Casimir inequalities for a spin-(½, 5/2, ½, 3/2) Heisenberg strip with four sites, one pentagon and one pendant spin per cell

Each cell n ∈ ℤ has spins aₙ, bₙ, cₙ and dₙ of lengths ½, 5/2, ½ and 3/2 (ħ = 1), and

H = Σₙ [aₙ·bₙ + aₙ·dₙ + bₙ·cₙ + bₙ·aₙ₊₁ + dₙ·bₙ₊₁].

Bound the ground-state energy per cell, e, in exact rationals by adding angular momenta.

Bounds and percentage ranges are rounded outwards (lower ends down, upper ends up), but a fraction's decimal after ≈ is rounded to the nearest. The gap and percentages come from the printed bounds.

Averaged over n, let x = ⟨aₙ·bₙ⟩, y = ⟨aₙ·dₙ⟩, z = ⟨bₙ·cₙ⟩, u = ⟨bₙ·aₙ₊₁⟩ and v = ⟨dₙ·bₙ₊₁⟩, so that e = x + y + z + u + v. A block here is two groups of spins, with one coupling inside each and one between them. The pairs in a group of total length A add up to [A(A + 1) − Σs(s + 1)]/2, and groups of lengths A ≥ B have a scalar product in [−B(A + 1), AB]. A block's lowest level is a linear inequality on the means, and a linear program combines these.

Single bonds give x ≥ −7/4, y ≥ −5/4, z ≥ −7/4, u ≥ −7/4 and v ≥ −21/4, so e ≥ −7/4 − 5/4 − 7/4 − 7/4 − 21/4 = −47/4 = −11.75.

Blocks of three spins:
- a₂·(b₁ + b₂) ≥ −½×(5 + 1), so x + u ≥ −3 (the last optimum had −7/2).
- d₁·(a₁ + b₂) ≥ −3/2×(3 + 1), so y + v ≥ −6 (was −13/2).
Then e = (x + u) + (y + v) + z ≥ −3 − 6 − 7/4 = −43/4 = −10.75. An optimal point is x = −5/4, y = −3/4, z = −7/4, u = −7/4, v = −21/4. Such blocks of four, five or six gain nothing in x, y, z, u and v alone.

Bring in the uncoupled p = ⟨aₙ·aₙ₊₁⟩ and q = ⟨aₙ·bₙ₊₁⟩, which must cancel in the end:
- With a₁ + a₂ of length 0 or 1, 2 b₁·(a₁ + a₂) + 7 a₁·a₂ is at least 0 − 21/4 = −21/4 or −7 + 7/4 = −21/4, so 2x + 2u + 7p ≥ −21/4.
- With a₁ + b₁ of length 2 or 3, 6 a₂·(a₁ + b₁) + a₁·b₁ is at least −9 − 7/4 = −43/4 or −12 + 5/4 = −43/4, so x + 6u + 6p ≥ −43/4.
- With a₂ + b₂ of length 2 or 3, −6 a₁·(a₂ + b₂) + a₂·b₂ is at least −6 − 7/4 = −31/4 or −9 + 5/4 = −31/4, so x − 6p − 6q ≥ −31/4.
- With a₁ + b₂ of length 2 or 3, 2 d₁·(a₁ + b₂) + a₁·b₂ is at least −9 − 7/4 = −43/4 or −12 + 5/4 = −43/4, so 2y + 2v + q ≥ −43/4.
Then e = (11/14)(x + u) + (2/35)(2x + 2u + 7p) + (1/60)(x + 6u + 6p) + (1/12)(x − 6p − 6q) + (1/2)(2y + 2v + q) + z ≥ −33/14 − 3/10 − 43/240 − 31/48 − 43/8 − 7/4 = −297/28 ≈ −10.6071. An optimal point is x = −37/28, y = −3/4, z = −7/4, u = −47/28, v = −143/28, p = 3/28, q = 27/28.

Bring in the uncoupled r = ⟨dₙ·aₙ₊₁⟩ and t = ⟨aₙ·cₙ⟩, which must cancel in the end:
- a₂·(b₁ + b₂ + d₂) ≥ −½×(13/2 + 1), so x + y + u ≥ −15/4.
- With a₂ + b₂ of length 2 or 3, (a₂ + b₂)·(d₁ + c₂ + a₃) + a₂·b₂ is at least −7 − 7/4 = −35/4 or −10 + 5/4 = −35/4, so x + z + u + v + p + r + t ≥ −35/4.
- a₂·(b₁ + d₂) ≥ −½×(4 + 1), so y + u ≥ −5/2.
- With a₁ + d₁ of length 1 or 2, −4 a₂·(a₁ + d₁) + a₁·d₁ is at least −2 − 5/4 = −13/4 or −4 + 3/4 = −13/4, so y − 4p − 4r ≥ −13/4.
- a₁·c₁ ≤ ½×½, so t ≤ 1/4.
Then e = (13/36)(x + y + u) + (8/15)(x + z + u + v + p + r + t) + (1/30)(2x + 2u + 7p) + (7/180)(x − 6p − 6q) + (7/180)(y + u) + (7/30)(2y + 2v + q) + (2/15)(y − 4p − 4r) + (7/15)z − (8/15)t ≥ −65/48 − 14/3 − 7/40 − 217/720 − 7/72 − 301/120 − 13/30 − 49/60 − 2/15 = −755/72 ≈ −10.4861. An optimal point is x = −5/4, y = −97/108, z = −7/4, u = −173/108, v = −359/72, p = 7/108, q = 55/54, r = 113/216, t = 1/4.

All two-group blocks of up to six among seven consecutive spins (ordered a₁, b₁, c₁, d₁, a₂, …), with 24 unknowns, give e ≥ −9.9827 from 23 inequalities, a separate certificate that is not printed. The uncoupled p, q, r and t were picked with hindsight, by trying subsets of the means in this program's certificate.

From above, take products of blocks in which two groups at full length are coupled to their least total spin. The projection theorem gives the moments, and a bond between blocks has their product. Periods of 1 and 2 cells were searched.
- Single spins, repeated every cell: point a₁, c₁, d₁ up and b₁ down. Then x = −5/4, y = 3/4, z = −5/4, u = −5/4 and v = −15/4, so e ≤ −27/4 = −6.75.
- Pairs, repeated every cell: couple b₂ with d₁ to total spin 1, pointing down, so that ⟨d₁·b₂⟩ = −21/4, ⟨bᶻ₂⟩ = −7/4 and ⟨dᶻ₁⟩ = 3/4; point a₁, c₁ up. Then x = −7/8, y = 3/8, z = −7/8, u = −7/8 and v = −21/4, so e ≤ −15/2 = −7.5.
- Up to five spins, repeated every cell: couple d₁ + a₂ + c₂ (spin 5/2) with b₂ to a singlet, so that, for example, ⟨d₁·b₂⟩ = −21/4 and ⟨a₂·b₂⟩ = −7/4. Then x = −7/4, y = 0, z = −7/4, u = 0 and v = −21/4, so e ≤ −35/4 = −8.75.

Numerically, locally translation-invariant density matrices on 7 spins certify e ≥ −9.817 (2 s for the best cluster tried), and a matrix-product state of bond dimension 32 certifies e ≤ −9.411 (2 s). The gap between the rational bounds −9.9827 (from all two-group blocks) and −35/4 is 1.23, about 13% of |e| ≈ 9.411. By the numerical bounds, the rational lower bound's own error is 13 to 47% of that gap.

The matrix-product state has x = −0.739, y = −0.375, z = −1.717, u = −1.473, v = −5.107, p = 0.083, q = 0.460, r = 0.389 and t = 0.147 (uncertified). Its excess over −755/72, which includes its own error, is the sum of each inequality's slack times its multiplier:

inequality | slack | multiplier | product
x + y + u ≥ −15/4 | 1.163 | 13/36 | 0.420
x + z + u + v + p + r + t ≥ −35/4 | 0.333 | 8/15 | 0.178
2x + 2u + 7p ≥ −21/4 | 1.407 | 1/30 | 0.047
x − 6p − 6q ≥ −31/4 | 3.753 | 7/180 | 0.146
y + u ≥ −5/2 | 0.652 | 7/180 | 0.025
2y + 2v + q ≥ −43/4 | 0.246 | 7/30 | 0.057
y − 4p − 4r ≥ −13/4 | 0.987 | 2/15 | 0.132
z ≥ −7/4 | 0.033 | 7/15 | 0.015
t ≤ 1/4 | 0.103 | 8/15 | 0.055

These products, from the rounded means, add up to 1.075.